Hyperradial lower bounds for the N–N–N trimer, with and without a three-body force

Three point particles, N–N–N (N is a nucleon with a spin-averaged force), are at rest in the continuum with no orbital angular momentum, symmetric in their positions. They have ħ²/2m = 20.735, and the model potential
v(r) = −288 exp(−2r).
A three-body term W exp(−(ρ/0.7)²) depends on the hyperradius, ρ² = Σ|rᵢ − R|², where R is the centre of mass. Energies are in MeV and lengths in fm. Bound the ground-state energy E for W = −90, 0 and 30.

Bounds are rounded outwards (lower ones down, upper ones up), with Hall–Post levels rounded down and the K = 0 averages up. Gaps come from the printed numbers.

Pairs. With its coefficients rounded (the levels use them unrounded), an exact identity for the kinetic energy reads 27.65 (p₁₂² + p₁₃² + p₂₃²), with p₁₂ = (p₁ − p₂)/2 and likewise (Hall–Post). The pairs' lowest levels then give E ≥ 3 × (−8.70) = −26.10 for W ≥ 0, and a negative W can be added at its full depth.

The hyperradial bound. At fixed ρ, let U(ρ) be the lowest level of 20.735(ℒ² + 15/4)/ρ² + Σv, where the hyperangular Laplacian ℒ² is K(K + 4) on harmonics of degree K. Replacing that operator by U can only lower H, so E is above the lowest level of −20.735 d²/dρ² + U plus the three-body term. Truncating the harmonics would overestimate U. Instead, the harmonics left out lend their excess kinetic energy to the pairs, a share γ to each. With P the projector on those kept, v becomes the Schur complement [P(v + γ)⁻¹P]⁻¹ − γ, which underestimates U. Any fixed K fails far out. There one cuts a cap around each pair's collisions, with Neumann edges, and solves that pair alone, which holds for all larger ρ too. Below, the average over shapes is an uncertified overestimate of U, and the rest are lower bounds; a dash leaves it to the caps.
ρ | K = 0 average | K ≤ 6 | K ≤ 16 | K ≤ 36 | K ≤ 96 | caps
0.4 | 74.74 | 74.60 | 74.60 | 74.60 | 74.60 | −548.5
0.5 | −33.44 | −33.67 | −33.65 | −33.65 | −33.65 | −475.4
0.7 | −85.60 | −86.12 | −86.08 | −86.08 | −86.08 | −363.4
1 | −72.18 | −73.55 | −73.32 | −73.31 | −73.31 | −248.3
1.3 | −49.16 | – | −51.10 | −51.10 | −51.10 | −172.1
1.7 | −27.77 | – | −30.72 | −30.71 | −30.71 | −107.7
2.4 | −10.20 | – | −14.27 | −14.18 | −14.18 | −51.42
4 | −0.90 | – | – | −4.85 | −4.84 | −13.76
6 | 0.40 | – | – | – | −2.54 | −5.40
11 | 0.36 | – | – | – | −1.34 | −1.96
30 | 0.08 | – | – | – | – | −1.00
The well's bottom is at least −87.45, near ρ = 0.74. Concavity in v carries the bounds between grid points, and the radial problem uses a fine step function below them, or below the 15/4 term plus Σ min v where that is higher.

Lower bounds on E, each with its gap to the best upper bound (under Results), relative to that bound's size. Except for Hall–Post, a time covers only that row's new bounds on U, without the radial problem:
method | W = −90 | W = 0 | W = 30 | time
Hall–Post | −116.10 (271%) | −26.10 (18%) | −26.10 (31%) | <0.01 s
caps and min v | −294 (839%) | −263 (1084%) | −254 (1174%) | 4.7 s
K ≤ 6 | −96.8 (209%) | −93.0 (319%) | −91.9 (361%) | 1.8 s
K ≤ 16 | −32.82 (4.9%) | −25.62 (15%) | −24.14 (21%) | 2.6 s
K ≤ 36 | −31.51 (0.67%) | −22.42 (0.95%) | −20.14 (1.1%) | 4.0 s
K ≤ 96 | −31.51 (0.67%) | −22.42 (0.95%) | −20.14 (1.1%) | 11 s
At W = 0 the hyperradial bound passes Hall–Post at K ≤ 16.

Temple's bound is not used, as ⟨H²⟩ was not available in closed form. Upper bounds ⟨H⟩ come from sums of correlated Gaussians, each timed from an already tuned start:
W | Gaussians | ⟨H⟩ | time
−90 | 16 | −31.30 | 0.7 s
−90 | 48 | −31.30 | 6.0 s
0 | 16 | −22.21 | 0.7 s
0 | 48 | −22.21 | 5.2 s
30 | 16 | −19.93 | 0.7 s
30 | 48 | −19.93 | 5.4 s

Results. The deepest pair is in [−0.9556, −0.9555]. For W = −90, −31.51 ≤ E ≤ −31.30 (the trial state's rms ρ is 1.47); a function of ρ alone reaches −29.5. For W = 0, −22.42 ≤ E ≤ −22.21 (the trial state's rms ρ is 1.71); a function of ρ alone reaches −20.1. For W = 30, −20.14 ≤ E ≤ −19.93 (the trial state's rms ρ is 1.80); a function of ρ alone reaches −17.6.